Is Seidl's plan optimal for four electrons with a softened Coulomb repulsion?

On a continuous line, the unit cells from x = 0 to 13 have constant densities ρ = A 0.5, B 0.35, C 0.2, D 0.15, E 0.15, F 0.3, G 0.45, H 0.55, J 0.5, K 0.35, L 0.2, M 0.1, P 0.2. Pairs at distance d repel with w = 1/√(d² + 16). V is the least mean repulsion of any plan, a joint distribution of the 4 positions with density ρ.

Bounds on V are rounded outwards (lower ones down, upper ones up), and percentages come from the printed numbers. Numbers after “at least” are rounded down, and those after “within” up, as is the constant κ.

With ∫xρ = 24.5 and ∫x²ρ ≈ 200.633, the mean d² of a pair is at most (2/3)(200.633 − 600.25/4) ≈ 33.71, which would need a fixed centre of mass. As w is falling and convex in d², V ≥ 0.850.

The running totals of ρ are 0.5, 0.85, 1.05, 1.2, 1.35, 1.65, 2.1, 2.65, 3.15, 3.5, 3.7, 3.8, 4. Seidl's plan puts particles where they reach t, t + 1, t + 2 and t + 3, for t uniform in (0, 1), moving linearly through
t | positions | repulsion, at the unrounded positions
0 | 0, 2.75, 6.78, 8.7 | 0.978
0.05 | 0.1, 3, 6.89, 8.8 | 0.981
0.1 | 0.2, 3.33, 7, 8.9 | 0.984
0.15 | 0.3, 3.67, 7.09, 9 | 0.988
0.2 | 0.4, 4, 7.18, 9.14 | 0.990
0.35 | 0.7, 5, 7.45, 9.57 | 0.999
0.5 | 1, 5.5, 7.73, 10 | 0.997
0.65 | 1.43, 6, 8, 10.75 | 0.984
0.7 | 1.57, 6.11, 8.1, 11 | 0.978
0.8 | 1.86, 6.33, 8.3, 12 | 0.942
0.85 | 2, 6.44, 8.4, 12.25 | 0.937
1 | 2.75, 6.78, 8.7, 13 | 0.937
Integrating over t gives V ≤ 0.976930. The plan would be optimal if w were convex in d, but w is concave below d ≈ 2.83. The tangent at d = 5.09 stays under w down to 0, and using it on that stretch makes w convex and gives V ≥ 0.958061. The two differ because neighbours come within 1.90.

A plan on cell centres becomes a continuous one, with the same distances, when all particles slide together across their cells. This one gives V ≤ 0.9771:
probability | cells | d | repulsion, rounded
0.05 | ADHK | 3, 7, 9, 4, 6, 2 | 0.2000 + 0.1240 + 0.1015 + 0.1768 + 0.1387 + 0.2236 = 0.9646
0.1 | ADJJ | 3, 8, 8, 5, 5, 0 | 0.2000 + 0.1118 + 0.1118 + 0.1562 + 0.1562 + 0.2500 = 0.9860
0.1 | AEHK | 4, 7, 9, 3, 5, 2 | 0.1768 + 0.1240 + 0.1015 + 0.2000 + 0.1562 + 0.2236 = 0.9821
0.05 | AEJK | 4, 8, 9, 4, 5, 1 | 0.1768 + 0.1118 + 0.1015 + 0.1768 + 0.1562 + 0.2425 = 0.9656
0.15 | AFHL | 5, 7, 10, 2, 5, 3 | 0.1562 + 0.1240 + 0.0928 + 0.2236 + 0.1562 + 0.2000 = 0.9528
0.05 | AGGL | 6, 6, 10, 0, 4, 4 | 0.1387 + 0.1387 + 0.0928 + 0.2500 + 0.1768 + 0.1768 = 0.9738
0.15 | BFJK | 4, 7, 8, 3, 4, 1 | 0.1768 + 0.1240 + 0.1118 + 0.2000 + 0.1768 + 0.2425 = 1.0319
0.05 | BGGM | 5, 5, 10, 0, 5, 5 | 0.1562 + 0.1562 + 0.0928 + 0.2500 + 0.1562 + 0.1562 = 0.9676
0.05 | BGHM | 5, 6, 10, 1, 5, 4 | 0.1562 + 0.1387 + 0.0928 + 0.2425 + 0.1562 + 0.1768 = 0.9632
0.1 | BGHP | 5, 6, 11, 1, 6, 5 | 0.1562 + 0.1387 + 0.0854 + 0.2425 + 0.1387 + 0.1562 = 0.9177
0.05 | CCJJ | 0, 6, 6, 6, 6, 0 | 0.2500 + 0.1387 + 0.1387 + 0.1387 + 0.1387 + 0.2500 = 1.0548
0.1 | CGHP | 4, 5, 10, 1, 6, 5 | 0.1768 + 0.1562 + 0.0928 + 0.2425 + 0.1387 + 0.1562 = 0.9632

For a lower bound, take any plan and round each coordinate up or down at random, independently and without bias, to a mesh of spacing h. That adds a variance of h²/6 on average, so if w″ ≤ κ the repulsion rises by at most κh²/6 for each pair, or κh² in all. Here w″ peaks at d² = 24, and κ = 0.00317 suffices. Whatever the plan, each cell's weight goes equally to its ends, giving node occupations m. So for any potential u on the nodes, the rounded plan costs at least the mesh bound, Σmu + min(repulsion − Σu), minimized over all their configurations. For h = 1, with an optimal u rounded:
x = 0, 1, 2, 3, 4, 5, 6, 7, 8, 9, 10, 11, 12, 13: m = 0.25, 0.425, 0.275, 0.175, 0.15, 0.225, 0.375, 0.5, 0.525, 0.425, 0.275, 0.15, 0.15, 0.1; u = 0.0337, 0.0752, 0.121, 0.164, 0.1789, 0.2021, 0.2235, 0.2314, 0.2192, 0.1928, 0.1446, 0.0921, 0.0427, 0
Rounded down, Σmu is 0.63118 and the minimum is 0.34095, with particles at 2, 6, 8 and 12.

Finer meshes, with upper bounds from sliding plans across cells of side h (the best of which stands for V in gap/V), give
h | nodes | mesh bound | κh², rounded up | V ≥ | V ≤ | gap/V | time
1 | 14 | 0.9721 | 0.0032 | 0.9689 | 0.9771 | 0.84% | 0.02 s
1/2 | 27 | 0.97362 | 0.00080 | 0.97282 | 0.97475 | 0.20% | 0.04 s
1/4 | 53 | 0.97403 | 0.00020 | 0.97383 | 0.97431 | 0.049% | 0.3 s
1/8 | 105 | 0.974128 | 0.000050 | 0.974078 | 0.974196 | 0.012% | 3 s

In the finest mesh plan, particles can coincide, and the centre of mass has variance 0.47, against 0.86 in Seidl's. A particle's mean distance to its nearest neighbour, by its cell, is (uncertified)
cell | A | B | C | D | E | F | G | H | J | K | L | M | P
Seidl's plan | 3.76 | 4.52 | 3.88 | 3.19 | 2.82 | 2.23 | 1.95 | 2.08 | 1.95 | 2.09 | 2.59 | 3.30 | 4.00
mesh plan | 4.04 | 4.77 | 2.12 | 3.34 | 3.68 | 2.05 | 0.91 | 1.59 | 0.78 | 1.68 | 3.25 | 4.57 | 4.62

The best of these bounds are 0.974078 ≤ V ≤ 0.974196, so Seidl's plan is too high by at least 0.28%. Changing the range in w = 1/√(d² + s), and taking the better of the mesh h = 1/8 and the bounds from Seidl's plan:
s | V ≥ | V ≤ | Seidl's plan | which is
1 | 1.4468 | 1.4469 | 1.4469 | optimal, as the tangent at d = 1.28 leaves w unchanged at all its distances
6.25 | 1.19334 | 1.19355 | 1.19355 | within 0.018%, but not proved optimal
42.25 | 0.72750 | 0.72756 | 0.73195 | too high by at least 0.60%
144 | 0.45493 | 0.45496 | 0.45695 | too high by at least 0.43%